Inner projections for two fermions on a ring, with Lorentzian repulsion

Two spin-polarized fermions on a ring have H = ½(p₁² + p₂²) + V, with V = 3/(1 + r²) along the chord r, for unit radius. E is the lowest level with total angular momentum 1.

Bounds are rounded outwards (lower ones down, upper ones up). Gaps come from the printed numbers.

Write the state as f(r) times the free state with momenta 0 and 1. On f, H = 1/2 + K + V, and means ⟨…⟩ have the weight r²/(4 − r²)^(1/2) on [0, 2]. Here Krᵏ = ¼k(k + 2) rᵏ − k(k + 1) rᵏ⁻², so Kr² = −6 + 2r² and Kr³ = −12r + (15/4)r³. Its levels are 0, 2, 6, … ⟨Krᵏ⟩ = 0 and ⟨r⟩ = μ = (16/3)/π ≈ 1.697653 give ⟨r²⟩ = 3, ⟨r³⟩ = (16/5)μ, ⟨r⁴⟩ = 10, ⟨r⁵⟩ = (384/35)μ, ⟨r⁶⟩ = 35, ⟨r⁷⟩ = (4096/105)μ and ⟨r⁸⟩ = 126.

Schwarz's inequality gives V ≥ |g⟩⟨g|/⟨g²/V⟩ for any g. Choosing g = (K − ε)f makes this weaker repulsion solvable: it lifts as many of K's levels above ε as the quadratic form G = ⟨fg⟩ + ⟨g²/V⟩ has negative directions. Try f = 1, with Kf = 0 and 1/V = (1 + r²)/3:
⟨(1 + r²)f²⟩ = ⟨1 + r²⟩ = 1 + 3 = 4.
So G = (4/3)ε² − ε, negative from 0 to 0.750. Hence E − 1/2 ≥ 0.750.

At ε = 0.788, one level must be lifted:
f = 1 + 0.36r² − 0.06r³
g = −2.948 + 0.72r + 0.43632r² − 0.17772r³
⟨fg⟩ ≈ ⟨−2.948 + 0.72r − 0.62496r² + 0.25836r³ + 0.113875r⁴ − 0.0901584r⁵ + 0.0106632r⁶⟩ ≈ −2.36433
⟨g²/V⟩ ≈ ⟨2.8969 − 1.41504r + 2.21219r² − 0.856327r³ − 0.706561r⁴ + 0.507017r⁵ − 0.0113191r⁶ − 0.0516952r⁷ + 0.0105281r⁸⟩ ≈ 2.36404.
G ≈ −0.00029 < 0, so E − 1/2 ≥ 0.788. Bazley's projection on 1, 2, 4 and 8 of K's eigenfunctions gives 0.750, 0.7859, 0.788112 and 0.788139864.

Building f from the first n of 1, r², r³, …, with Rayleigh–Ritz in the same, encloses E − 1/2. Gaps are relative to V's shift of this level, about 0.788.
n | lower | upper | gap | time
2 | 0.7859 | 0.7888 | 0.37% | 10 ms
3 | 0.788093 | 0.788145 | 0.0066% | 10 ms
4 | 0.7881379 | 0.7881400 | 0.00027% | 10 ms
6 | 0.78813977 | 0.78813988 | 1.4×10⁻⁵% | 30 ms
8 | 0.78813987346 | 0.78813987417 | 9.0×10⁻⁸% | 40 ms
So 1.28813987346 ≤ E ≤ 1.28813987417.